Rydberg blockade on a king's graph with vacancies (12 atoms), at detuning Δ = 1

12 atoms sit on a square grid of spacing 1 (dots are empty):
  .  .  1  2  3
  4  5  6  7  8
  .  9 10 11 12
A radius of 1.6 blockades 28 pairs. No such pair may be doubly excited. In units of half the Rabi frequency, H = −Σ σˣᵢ − Δk on the allowed configurations, where k counts excited atoms and Δ = 1. Bound the lowest energy E₀.

Bounds, including those on Hψ/ψ, ⟨k⟩ and the cliques' levels, are rounded outwards (lower ones down, upper ones up). Widths come from the printed bounds.

Keeping the blockade only inside the cliques {1}, {2,3}, {4}, {5,6,9,10}, {7,8,11,12} enlarges the space, which can only lower the energy. Each clique is then a superatom whose drive grows as √size, with lowest level −(1 + √(1 + 4×4))/2 > −2.562, −(1 + √(1 + 4×2))/2 = −2 and −(1 + √(1 + 4×1))/2 > −1.619, so E₀ ≥ −2×2.562 − 2 − 2×1.619 = −10.362.

Off-diagonal elements are ≤ 0, so E₀ ≥ min Hψ/ψ for any ψ > 0 (Barta). The N(k) configurations with k excitations leave at most F(k) atoms free to be excited. Take ψ = 0.89ᵏ. Then Hψ/ψ (last column) is lowest for an excited set that leaves the most free:
k | N | such a set | its free atoms | F | −k/0.89 − k − 0.89F ≥
0 | 1 | {} | {1…12} | 12 | −10.68
1 | 12 | {4} | {1,2,3,6,7,8,10,11,12} | 9 | −10.14
2 | 38 | {3,12} | {1,4,5,6,9,10} | 6 | −9.59
3 | 36 | {1,3,4} | {10,11,12} | 3 | −9.05
4 | 11 | {1,3,4,10} | {12} | 1 | −9.39
5 | 1 | {1,3,4,10,12} | {} | 0 | −10.62
So this ψ gives E₀ ≥ −10.68. From above, ψ = 1ᵏ weights the rows by N×1ᵏ ≈ 1, 12, 38, 36, 11, 1. The unrounded weights give ⟨k⟩ ≥ 2.474, so E₀ ≤ −(1 + 2/1)⟨k⟩ ≤ −7.42.

Now let ψ be any function of k. Barta gives E₀ ≥ −9.44 if every ratio r(k) = ψ(k+1)/ψ(k) has F(k)r(k) ≤ 9.44 − k − k/r(k−1). Rounding each down:
  r(0) = 9.44/12 → 0.786
  r(1) = (9.44 − 1 − 1/0.786)/9 → 0.796
  r(2) = (9.44 − 2 − 2/0.796)/6 → 0.821
  r(3) = (9.44 − 3 − 3/0.821)/3 → 0.928
  r(4) = (9.44 − 4 − 4/0.928)/1 → 1.129
and finally 9.44 − 5 − 5/1.129 ≈ 0.011 ≥ 0. This is a tridiagonal eigenproblem with squared off-diagonals (k+1)F(k) = 12, 18, 18, 12, 5. Rayleigh's upper bound replaces F(k) by its mean (k+1)N(k+1)/N(k), giving 12, 2²×38/12 ≈ 12.7, 3²×36/38 ≈ 8.53, 4²×11/36 ≈ 4.89, 5²×1/11 ≈ 2.27.

Or each excited atom brings its own factor:
atoms | neighbours | factor | true occupation ≈
4 | 4: {5,9} | 1.23 | 0.65
3 | 3: {2,7,8} | 1.27 | 0.64
12 | 12: {7,8,11} | 1.17 | 0.62
1 | 1: {2,5,6,7} | 1.27 | 0.62
9 | 9: {4,5,6,10} | 0.5 | 0.03
2 | 2: {1,3,6,7,8} | 0.42 | 0.02
5 | 5: {1,4,6,9,10} | 0.46 | 0.005
8 | 8: {2,3,7,11,12} | 0.38 | 0.02
10 | 10: {5,6,7,9,11} | 1.17 | 0.57
11 | 11: {6,7,8,10,12} | 0.65 | 0.03
6 | 6: {1,2,5,7,9,10,11} | 0.38 | 0.02
7 | 7: {1,2,3,6,8,10,11,12} | 0.2 | 0.001
Of the 99 configurations, none is worse than the first of these three:
  {5,7} excited, none free: −2 − 1/0.46 − 1/0.2 ≥ −9.174
  {1,3,9,11} excited, none free: −4 − 2/1.27 − 1/0.5 − 1/0.65 ≥ −9.114
  none excited, all free: −2×1.27 − 0.42 − 1.23 − 0.46 − 2×0.38 − 0.2 − 0.5 − 2×1.17 − 0.65 ≥ −9.100
So E₀ ≥ −9.174, against −10.68 with one factor.

Barta's and Rayleigh's bounds, each optimized separately, with parameters counted after symmetry and widths relative to the 3.3226 that driving provably gains below −5:
  ψ(k), from the two tridiagonal eigenvalues (5 parameters): [−9.4378, −7.5892], 56%
  a factor per excited atom (12 parameters): [−9.0993, −8.3063], 24%
  × a function of k (16 parameters): [−8.6241, −8.3142], 9.3%
  × a factor per free atom (25 parameters): [−8.3929, −8.3215], 2.1%
  × pair factors at distance 2 in the blockade graph (45 parameters): [−8.3436, −8.3221], 0.65%
  eigenvector (all 99 configurations): [−8.3227, −8.3226]

Elsewhere ψ(k) gives [−2.59, −2.36] at Δ = −4, [−6.98, −5.56] at Δ = 0, [−12.74, −11.20] at Δ = 2 and [−100.26, −100.11] at Δ = 20. For large Δ the ends approach −5Δ − 5/Δ and −5Δ − 2.27/Δ.